Four spin-polarized electrons on Haldane's sphere at 2l = 14 with softened Coulomb repulsion in the n = 1 level

N = 4 spin-polarized electrons share the 15 orbitals of one Landau level on a sphere, a finite shell with l = 7. That is one flux quantum below the value 2l = 5 N − 5 of Laughlin's ν = 1/5 state. With n_m the number of pairs of angular momentum 2l − m (m odd), and Haldane's pseudopotentials V_m as coefficients,
H = 0.4184 n₁ + 0.3458 n₃ + 0.2895 n₅ + 0.2577 n₇ + 0.239 n₉ + 0.2281 n₁₁ + 0.2227 n₁₃.
These are the rounded values for 1/√(r² + 1) (in units of e²/εℓ) in the n = 1 Landau level, with r the chord in magnetic lengths ℓ and radius √6. There is no neutralizing background. Bound the ground-state energy E.

Bounds are rounded outwards (lower ones down, upper ones up), and the certificate's constant down. Gaps come from the printed numbers.

The 7 numbers n_m ≥ 0 sum to 6. Spread evenly over the pair states they give 1.9149, the mean energy of all 1,365 states. The occupations 100000000111000 of the L_z orbitals give E ≤ 1.7457. An unrestricted determinant (60 ms) gives E ≤ 1.7056. The best vector in 69 occupation states (10 ms) gives E ≤ 1.6714. Gaps to the best upper bound are given as shares of the 0.2435 gained below that mean.

Minimizing ⟨H⟩ over mean n_m, under conditions that every state obeys, bounds E from below. The rank-k density multipole has the square G_k = 4 + 2 Σ R_k(m) n_m ≥ 0, where the 6j symbol in R_k(m) = 15(−1)^m{7 7 14−m; 7 7 k} makes it a polynomial in x = (14 − m)(15 − m)/112 − 1: R₁ = x, R₂ = (336 x² + 3 x − 112)/221.
With G₁ alone, the minimum 1.6509 has n₅ = 56/17 and n₇ = 46/17, where R₁ ≈ −0.196, −0.500 and G₁ = 0. Dually, with rounded multipliers, every V_m ≥ 0.3100 + 0.1048 R₁, and Σ R_k n_m ≥ −2, so E ≥ 6·0.3100 − 2·0.1048 ≥ 1.6504.
Each row gives the bound, and the multipole that its minimum violates most, both from unrounded n_m.
conditions | E ≥ | gap | worst multipole | time
G_k, k ≤ 1 | 1.6509 | 8.4% | all ≥ 0 | <1 ms
Onsager's choice, subtracting the potential's own multipole expansion, gives 1.6027 (gap 28%).

A rounded certificate for the full linear program subtracts
0.052 G₁
from H, leaving the constant −0.20800 and pair energies ≥ 0.30970. So E ≥ 6·0.30970 − 0.20800 ≥ 1.6502. The best trial state's excess of 0.0212 over that sits, by unrounded values, in n₃ (48%), G₁ (26%), n₉ (14%), n₁₁ (6%) and n₅ (3%), with the other 3% in smaller terms. The unrounded certificate, which isn't printed, proves the stronger 1.6509.

For cubic O, O†O + OO† has no three-body part, so it constrains the n_m too. Its positivity for O = a†a†a† (T1: 17 blocks up to 3×3, 30 ms) leaves the bound as it is. Adding O = a†a†a (T2: 21 blocks up to 7×7, 70 ms) gives 1.6583 (gap 5.4%). In all, 1.6583 ≤ E ≤ 1.6714, with the lower bound from the run with T2, whose own certificate isn't printed.

The mean n_m at each optimum, and the structure factor from all the unrounded n_m (uncertified):
m | x | spread evenly | linear program | + T1, T2 | best trial
1 | 0.63 | 1.54 | 0 | 0.05 | 0.004
3 | 0.18 | 1.31 | 0 | 0.00 | 0.58
5 | −0.20 | 1.09 | 3.29 | 3.83 | 2.78
7 | −0.50 | 0.86 | 2.71 | 1.30 | 1.94
9 | −0.73 | 0.63 | 0 | 0.70 | 0.56
11 | −0.89 | 0.40 | 0 | 0.13 | 0.11
13 | −0.98 | 0.17 | 0 | 0.00 | 0.02
G_k/4 for k = 1, …, 12, linear program: 0, 0.08, 2.05, 1.09, 0.33, 1.15, 1.26, 1.03, 1.07, 0.64, 0.19, 0.37.
+ T1, T2: 0.00, 0.20, 1.81, 1.21, 0.50, 0.75, 1.40, 1.38, 0.75, 0.40, 0.43, 0.55.
Best trial: 0.03, 0.25, 1.73, 1.09, 0.68, 1.01, 1.13, 1.05, 0.87, 0.62, 0.44, 0.49.

Adding ⟨H⟩ ≤ 1.6714 and extremizing each quantity proves that every ground state has ⟨n₁⟩ ≤ 0.41, ⟨n₃⟩ ≤ 1.09, 5.10 ≤ ⟨G₃⟩ ≤ 7.65 and G₁ ≤ 0.189. As L(L + 1) = 56 G₁, its angular momentum is L ≤ 2, out of a possible 22.